Eleven impenetrable particles of unequal masses

Point particles of masses 2, 3, 3, 3, 2, 2, 2, 4, 4, 3 and 4 keep that order in a hard box of length 1. H = −Σ(1/mᵢ)∂ᵢ², and ψ vanishes at every contact, so this is a billiard in an 11-simplex. Bound its ground energy E, in units of π².

Bounds are rounded outwards (lower ones down, upper ones up). Percentages come from the printed bounds.

Equal masses m are free fermions with E = 506/m, and adding mass lowers E, so 253/2 ≤ E ≤ 253.

Let s₀, …, s₁₁ be the gaps. Their product φ is positive, and its local energy Hφ/φ, whose minimum is a lower bound (Barta), is 1/(s₀s₁) + 2/(3s₁s₂) + 2/(3s₂s₃) + 2/(3s₃s₄) + 1/(s₄s₅) + 1/(s₅s₆) + 1/(s₆s₇) + 1/(2s₇s₈) + 1/(2s₈s₉) + 2/(3s₉s₁₀) + 1/(2s₁₀s₁₁). Apply AM–GM with the weights (8, 4, 5, 5, 6, 6, 6, 4, 5, 5, 6)/60. The resulting monomial is least at s = (8, 12, 9, 10, 11, 12, 12, 10, 9, 10, 11, 6)/120, so π²E ≥ 8×60³/(6⁶·8⁸·9¹⁸·10³⁰·11²²·12⁵⁸·15¹⁵·16¹²·20⁵·24⁶)^(1/60), or E ≥ 112.8.

Dropping the kinetic energy of every (k + 1)-th particle turns it into a wall that may stand anywhere. A block between walls costs e/length², and by Hölder the blocks together cost at least (Σ∛e)³. Unequal blocks are triangles and tetrahedra, certified by finite elements. Their e and all cube roots are rounded down.

k | frozen particles | blocks' masses and e | cost
1 | 1, 3, 5, 7, 9, 11 | (3) 1/3; (3) 1/3; (2) 1/2; (4) 1/4; (3) 1/3 | (0.693 + 0.693 + 0.793 + 0.629 + 0.693)³ ≥ 42.91
1 | 2, 4, 6, 8, 10 | (2) 1/2; (3) 1/3; (2) 1/2; (2) 1/2; (4) 1/4; (4) 1/4 | (0.793 + 0.693 + 0.793 + 0.793 + 0.629 + 0.629)³ ≥ 81.18
2 | 1, 4, 7, 10 | (3, 3) 5/3; (2, 2) 5/2; (4, 4) 5/4; (4) 1/4 | (1.185 + 1.357 + 1.077 + 0.629)³ ≥ 76.65
2 | 2, 5, 8, 11 | (2) 1/2; (3, 3) 5/3; (2, 2) 5/2; (4, 3) 1.450 | (0.793 + 1.185 + 1.357 + 1.131)³ ≥ 89.07
2 | 3, 6, 9 | (2, 3) 2.062; (3, 2) 2.062; (2, 4) 1.821; (3, 4) 1.450 | (1.272 + 1.272 + 1.221 + 1.131)³ ≥ 117.3
3 | 1, 5, 9 | (3, 3, 3) 14/3; (2, 2, 4) 5.629; (3, 4) 1.450 | (1.671 + 1.778 + 1.131)³ ≥ 96.07
3 | 2, 6, 10 | (2) 1/2; (3, 3, 2) 5.427; (2, 4, 4) 4.581; (4) 1/4 | (0.793 + 1.757 + 1.660 + 0.629)³ ≥ 113.3
3 | 3, 7, 11 | (2, 3) 2.062; (3, 2, 2) 6.125; (4, 4, 3) 3.888 | (1.272 + 1.829 + 1.572)³ ≥ 102.0
3 | 4, 8 | (2, 3, 3) 5.427; (2, 2, 2) 7; (4, 3, 4) 3.835 | (1.757 + 1.912 + 1.565)³ ≥ 143.3

Each particle moves in k of its k + 1 rows, so E ≥ 42.91 + 81.18 ≥ 124.0, E ≥ (76.65 + 89.07 + 117.3)/2 ≥ 141.5 and E ≥ (96.07 + 113.3 + 102.0 + 143.3)/3 ≥ 151.5. From above, try Πsᵃ, with a power a for each gap.

gap | adjacent Σ1/m | a | Σ(1/m)/(2a − 1) | mean s
s₀ | 1/2 | 5/4 | 1/3 | 3.5/47 = 0.074
s₁ | 1/2 + 1/3 = 5/6 | 3/2 | 5/12 | 4/47 = 0.085
s₂ | 1/3 + 1/3 = 2/3 | 3/2 | 1/3 | 4/47 = 0.085
s₃ | 1/3 + 1/3 = 2/3 | 3/2 | 1/3 | 4/47 = 0.085
s₄ | 1/3 + 1/2 = 5/6 | 3/2 | 5/12 | 4/47 = 0.085
s₅ | 1/2 + 1/2 = 1 | 7/4 | 2/5 | 4.5/47 = 0.096
s₆ | 1/2 + 1/2 = 1 | 7/4 | 2/5 | 4.5/47 = 0.096
s₇ | 1/2 + 1/4 = 3/4 | 3/2 | 3/8 | 4/47 = 0.085
s₈ | 1/4 + 1/4 = 1/2 | 5/4 | 1/3 | 3.5/47 = 0.074
s₉ | 1/4 + 1/3 = 7/12 | 3/2 | 7/24 | 4/47 = 0.085
s₁₀ | 1/3 + 1/4 = 7/12 | 3/2 | 7/24 | 4/47 = 0.085
s₁₁ | 1/4 | 1 | 1/4 | 3/47 = 0.064

With Σ(2a + 1) = 47 and the fourth column's sum, Dirichlet's integral gives π²E ≤ 46×45×(167/40)/4. A polynomial factor improves on it:

degree | terms | E ≤ | excess over 151.5 | time
0 | 1 | 219.0 | 45% | 9 ms
1 | 12 | 217.6 | 44% | 10 ms
2 | 78 | 201.6 | 33% | 20 ms
3 | 364 | 197.6 | 30% | 0.4 s

So 151.5 ≤ E ≤ 197.6, where the lower bound is that of k = 3. The last trial state has the mean gaps (0.075, 0.089, 0.084, 0.084, 0.090, 0.097, 0.097, 0.087, 0.076, 0.080, 0.080, 0.061).